Building the Kantorovich potential of three electrons on 7 sites of a kagome lattice

A finite lattice model has three electrons, at most one per site. Along two unit vectors at 60°, the sites are A (2,0), B (1,1), C (2,1), D (3,1), E (4,1), F (0,2), G (2,2):

    A
   B C D E
  F   G

The screened pair energy 100 exp(−r/3)/r is rounded to w = 72, 32, 26, 16, 12, 8 at squared distances r² = 1, 3, 4, 7, 9, 13. The mean occupations are ρ = A 0.25, B 0.3, C 0.5, D 0.5, E 0.25, F 0.25, G 0.95. A plan is a mixture of configurations (lists of occupied sites) with these means, and V is the least mean repulsion of any plan. No quantum state with these occupations has less.

The pair energies are
   B  C  D  E  F  G
A 72 72 32 16 26 26
B    72 26 12 72 32
C       72 26 32 72
D          72 16 72
E              8 32
F                26

Given any potential u on the sites, call a configuration's repulsion minus its sum of u its net energy. If c is the lowest of the 35 net energies, averaging gives V ≥ c + Σ u_i ρ_i. Start from the potential of ρ less the one unit of charge nearest the site (its own first), rounded: u = A 55, B 68, C 123, D 106, E 45, F 43, G 99. The lowest is CDF, with c = 120 − 123 − 106 − 43 = −152, so V ≥ −152 + 264.7 = 112.7.

If every lowest configuration has at most k electrons in a set S, but ρ(S) > k, raising u on S by δ gains δ(ρ(S) − k), until a fuller configuration ties. Each step scans many sets for an S with a large gain. It lists the configurations that are lowest, then one that ties with them soonest and its present net energy.
1. S = AG has ρ = 1.2 but gets none from CDF. BDG has 1 there, at 130 − 68 − 106 − 99 = −143, so δ = 9. Now u = (64, 68, 123, 106, 45, 43, 108), c = −152, V ≥ 123.5.
2. S = ABCEFG has ρ = 2.5 but gets 2 from BDG, CDF. CEG has 3 there, at 130 − 123 − 45 − 108 = −146, so δ = 6. Now u = (70, 74, 129, 106, 51, 49, 114), c = −164, V ≥ 126.5.
3. S = ABC has ρ = 1.05 but gets 1 from BDG, CDF, CEG. BCE has 2 there, at 110 − 74 − 129 − 51 = −144, so δ = 20. Now u = (90, 94, 149, 106, 51, 49, 114), c = −184, V ≥ 127.5.
4. S = ADEFG has ρ = 2.2 but gets at most 2 from BCE, BDG, CDF, CEG. AEG has 3 there, at 74 − 90 − 51 − 114 = −181, so δ = 3. Now u = (93, 94, 149, 109, 54, 52, 117), c = −190, V ≥ 128.1.
5. S = FG has ρ = 1.2 but gets 1 from AEG, BDG, CDF, CEG. CFG has 2 there, at 130 − 149 − 52 − 117 = −188, so δ = 2. Now u = (93, 94, 149, 109, 54, 54, 119), c = −192, V ≥ 128.5.
6. S = ACDG has ρ = 2.2 but gets 2 from AEG, BDG, CDF, CEG, CFG. ACG has 3 there, at 170 − 93 − 149 − 119 = −191, so δ = 1. Now u = (94, 94, 150, 110, 54, 54, 120), c = −194, V ≥ 128.7.

The lowest configurations can now be mixed into ρ, and such a plan attains the bound:
probability | configuration | repulsion | sum of u
0.3 | BDG | 26 + 32 + 72 = 130 | 324
0.2 | CEG | 26 + 72 + 32 = 130 | 324
0.2 | CFG | 32 + 72 + 26 = 130 | 324
0.15 | ADG | 32 + 26 + 72 = 130 | 324
0.05 | ACG | 72 + 26 + 72 = 170 | 364
0.05 | AEG | 16 + 26 + 32 = 74 | 268
0.05 | CDF | 72 + 32 + 16 = 120 | 314
Hence V = 0.3·130 + 0.2·130 + 0.2·130 + 0.15·130 + 0.05·170 + 0.05·74 + 0.05·120 = 128.7, which is 47.55 below the mean field, Σ_{i<j} w_ij ρ_i ρ_j ≈ 176.25. Relative to that 47.55, the gap was 34% initially, 11% after step 1, 2.5% after step 3 and 0.42% after step 5.

A state with this density exceeds V by its mean net energy above c. The next configurations are BEG (2 above), CEF (2 above), AFG (4 above), BCE (6 above), BCG (6 above) and ACE (10 above), which ties with two others. So any state with this density, quantum or classical, whose repulsion is at most 128.9 has at least 90% of its probability on the seven lowest ones.